Ground-state bootstrap of coupled anharmonic modes

On the whole of ℝ⁴, with ħ = 1, H = ½(p_x² + p_y² + p_z² + p_w²) + V and
  V = 0.5x² + 0.5x⁴ − 2y² + 0.5y⁴ − z² + 0.5z⁴ + 0.5w² + 0.5w⁴ − zw² + 0.25xw³ + 0.5xyz + 0.25y²z².
Bound the ground energy E₀ on both sides.

Bounds, including derived ones, are rounded outwards (lower ones down, upper ones up). Widths and growth factors come from the printed numbers.

The ground state is invariant under (x, y, w) → (−x, −y, −w). The partial derivatives of V are
  V_x = 2x³ + 0.25w³ + 0.5yz + x
  V_y = 2y³ + 0.5yz² + 0.5xz − 4y
  V_z = 0.5y²z + 2z³ + 0.5xy − w² − 2z
  V_w = 0.75xw² + 2w³ − 2zw + w
Stationarity, ⟨[H, O]⟩ = 0, gives
  O = xp_x: ⟨p_x²⟩ = 2⟨x⁴⟩ + 0.25⟨xw³⟩ + 0.5⟨xyz⟩ + ⟨x²⟩
  O = yp_y: ⟨p_y²⟩ = 2⟨y⁴⟩ + 0.5⟨y²z²⟩ + 0.5⟨xyz⟩ − 4⟨y²⟩
  O = zp_z: ⟨p_z²⟩ = 0.5⟨y²z²⟩ + 2⟨z⁴⟩ + 0.5⟨xyz⟩ − ⟨zw²⟩ − 2⟨z²⟩
  O = wp_w: ⟨p_w²⟩ = 0.75⟨xw³⟩ + 2⟨w⁴⟩ − 2⟨zw²⟩ + ⟨w²⟩
  O = p_z: 0.5⟨y²z⟩ + 2⟨z³⟩ + 0.5⟨xy⟩ − ⟨w²⟩ − 2⟨z⟩ = 0
  O = xp_y − yp_x: −2⟨x³y⟩ + 2⟨xy³⟩ + 0.5⟨xyz²⟩ − 0.25⟨yw³⟩ + 0.5⟨x²z⟩ − 0.5⟨y²z⟩ − 5⟨xy⟩ = 0
So E₀ = ⟨ε⟩, with ε = 1.5x⁴ + 0.75xw³ + 1.5y⁴ + 0.75y²z² + 1.5z⁴ + 1.5w⁴ + 1.25xyz − 2.5zw² + x² − 4y² − 2z² + w².

Every state has ⟨O†O⟩ ≥ 0, and the ground state also has ⟨O†[H, O]⟩ ≥ 0, as O cannot lower its energy. For O = ∂_x + W, with a polynomial W, these are ⟨P⟩ ≥ 0 and ⟨N⟩ ≥ 0, where
  P = xV_x + W² − W_x, N = ½V_xx − 2WV_x + 0.5|∇W|², and likewise in the other variables.

From below:
  O = ∂_x + 1.3x + 0.3yz + 0.1zw: P₁ = 2x⁴ + 0.25xw³ + 0.09y²z² + 0.06yz²w + 0.01z²w² + 1.28xyz + 0.26xzw + 2.69x² − 1.3
  O = ∂_y + 0.3y + 0.3xz: P₂ = 0.09x²z² + 2y⁴ + 0.5y²z² + 0.68xyz − 3.91y² − 0.3
  O = ∂_z − 0.2 + 0.6z + 0.1xy − 0.2xw + 0.1y² + 0.4z² − 0.9w²: P₃ = 0.01x²y² − 0.04x²yw + 0.04x²w² + 0.02xy³ − 0.04xy²w + 0.08xyz² − 0.18xyw² − 0.16xz²w + 0.36xw³ + 0.01y⁴ + 0.58y²z² − 0.18y²w² + 2.16z⁴ − 0.72z²w² + 0.81w⁴ + 0.62xyz − 0.24xzw + 0.12y²z + 0.48z³ − 2.08zw² − 0.04xy + 0.08xw − 0.04y² − 1.8z² + 0.36w² − 1.04z − 0.56
  O = ∂_w + 1.3w + 0.1xz − 0.3zw: P₄ = 0.01x²z² − 0.06xz²w + 0.75xw³ + 0.09z²w² + 2w⁴ + 0.26xzw − 2.78zw² + 2.69w² + 0.3z − 1.3
  ε − 0.5P₁ − 0.5P₂ − 0.5P₃ − 0.5P₄ = 0.5x⁴ − 0.005x²y² + 0.02x²yw − 0.05x²z² − 0.02x²w² − 0.01xy³ + 0.02xy²w − 0.04xyz² + 0.09xyw² + 0.11xz²w + 0.07xw³ + 0.495y⁴ + 0.165y²z² + 0.09y²w² − 0.03yz²w + 0.42z⁴ + 0.31z²w² + 0.095w⁴ − 0.04xyz − 0.14xzw − 0.06y²z − 0.24z³ − 0.07zw² − 0.345x² + 0.02xy − 0.04xw − 2.025y² − 1.1z² − 0.525w² + 0.37z + 1.73
This equals −1.35 + Σ vᵀGv, where the positive pivots of G's Gaussian elimination show that it is a sum of squares:
  v = (w², z², y², xw, xy, x², z, 1), G = [0.095, 0.1475, 0.045, 0.035, 0.045, −0.055, −0.035, −0.2625; 0.1475, 0.42, 0.073, 0.055, −0.02, −0.025, −0.12, −0.67; 0.045, 0.073, 0.495, 0.01, −0.005, −0.05, −0.03, −1.0125; 0.035, 0.055, 0.01, 0.09, 0.01, 0, −0.07, −0.02; 0.045, −0.02, −0.005, 0.01, 0.095, 0, −0.02, 0.01; −0.055, −0.025, −0.05, 0, 0, 0.5, 0, −0.1725; −0.035, −0.12, −0.03, −0.07, −0.02, 0, 0.24, 0.185; −0.2625, −0.67, −1.0125, −0.02, 0.01, −0.1725, 0.185, 3.08], pivots ≈ 0.095, 0.19, 0.47, 0.077, 0.030, 0.34, 0.085, 0.050
  v = (zw, yz), G = [0.015, −0.015; −0.015, 0.019], pivots ≈ 0.015, 0.0040
Hence E₀ ≥ −1.35.

From above:
  O = ∂_x + 2.2x: N₅ = −8.8x⁴ − 1.1xw³ − 2.2xyz − 1.4x² + 2.92
  O = ∂_y + 1.2y: N₆ = −4.8y⁴ − 1.2y²z² − 1.2xyz + 12.6y² + 0.25z² − 1.28
  O = ∂_z + 2.6z: N₇ = −2.6y²z² − 10.4z⁴ − 2.6xyz + 5.2zw² + 0.25y² + 13.4z² + 2.38
  O = ∂_w + 2.3w: N₈ = −3.45xw³ − 9.2w⁴ + 9.2zw² + 0.75xw − 1.6w² − z + 3.145
  −ε − 0.24N₅ − 0.313N₆ − 0.148N₇ − 0.215N₈ − 0.015V_z = 0.612x⁴ + 0.25575xw³ + 0.0024y⁴ + 0.0104y²z² + 0.0392z⁴ + 0.478w⁴ + 0.0384xyz − 0.0075y²z − 0.03z³ − 0.2476zw² − 0.664x² − 0.0075xy − 0.16125xw + 0.0192y² − 0.06145z² − 0.641w² + 0.245z − 1.328575
This equals −1.9 + Σ vᵀGv:
  v = (w², z², y², xw, x², z, 1), G = [0.478, 0, 0, 0.127875, −0.05, −0.1238, −0.3205; 0, 0.0392, 0.0052, 0, −0.006, −0.015, −0.06; 0, 0.0052, 0.0024, 0, 0, −0.00375, −0.0094; 0.127875, 0, 0, 0.1, 0, 0, −0.080625; −0.05, −0.006, 0, 0, 0.612, 0.0017, −0.3342; −0.1238, −0.015, −0.00375, 0, 0.0017, 0.05855, 0.1225; −0.3205, −0.06, −0.0094, −0.080625, −0.3342, 0.1225, 0.571425], pivots ≈ 0.48, 0.039, 0.0017, 0.066, 0.60, 0.0016, 0.027
  v = (xz, y, x), G = [0.012, 0.0192, −0.0017; 0.0192, 0.038, −0.00375; −0.0017, −0.00375, 0.0044], pivots ≈ 0.012, 0.0073, 0.0040
Hence E₀ ≤ 1.9.

Give weight 1 to x, y, z and w and weight 2 to each momentum. Both conditions, for all O up to a total weight, and stationarity, for products of two such O, form a semidefinite program in the moments. Its least and greatest ⟨H⟩ bound E₀, and its duals are checked exactly. The width between the bounds is relative to the zero-point energy, E₀ − min V ≈ 3.08.

constraints | free moments | lower | upper | width | seconds
⟨V⟩ with position moments only | 37 | −2.3914 | none | — | 0.02
weight 2, without ⟨O†[H, O]⟩ ≥ 0 | 33 | −0.83 | none | — | 0.03
weight 2 (19 operators) | 49 | −0.83 | 1.80 | 0.85 | 0.07
weight 3 (55 operators) | 193 | 0.56 | 1.19 | 0.20 | 3

Trial states give E₀ ≤ 0.74 (Hartree product) and E₀ ≤ 0.69 (26 oscillator states a variable).

With constraints left out at weight 3, each bound's distance from the opposite end of the best interval, [0.56, 0.69], grows by the factor in brackets:

restriction | lower | upper
no O above weight 2 mixes variables | 0.40 (×2.2) | 1.29 (×1.2)
no O above weight 2 mixes three variables | 0.56 (×1.0) | 1.19 (×1.0)
⟨O†O⟩ only without momenta | −2.37 (×24) | 1.69 (×1.8)
no O of weight 3 acts on x | 0.43 (×2.0) | 1.42 (×1.4)
no O of weight 3 acts on z | 0.16 (×4.1) | 1.44 (×1.4)

The same constraints bound other means. The further columns are uncertified.

mean of | certified at weight 3 | a loose optimum at weight 2, without ⟨O†[H, O]⟩ ≥ 0 | Hartree product state
z | [0.13, 0.57] | 0.13 | 0.33
x² | [0.302, 0.342] | 0.4538 | 0.31
y² | [0.69, 1.61] | 1.87 | 1.22
z² | [0.52, 0.81] | 0.87 | 0.56
w² | [0.330, 0.421] | 0.44 | 0.34
xy | [−0.15, 0.03] | −0.057 | 0 within 10⁻⁴
z²w² | [0.20, 0.41] | 0.39 | 0.19
yw | [−0.08, 0.12] | 0.054 | 0 within 10⁻⁴
x⁴ | [0.266, 0.316] | 0.2062 | 0.26

The loose optimum has ⟨x⁴⟩/⟨x²⟩² = 1.00, while the true ratio is in [2.2, 3.5]. The covariance of x and y is in [−0.15, 0.03], which leaves its sign open. The variance of x is at least 0.302, so the dipole sum rule makes its polarizability at least 4 × 0.302² ≥ 0.364.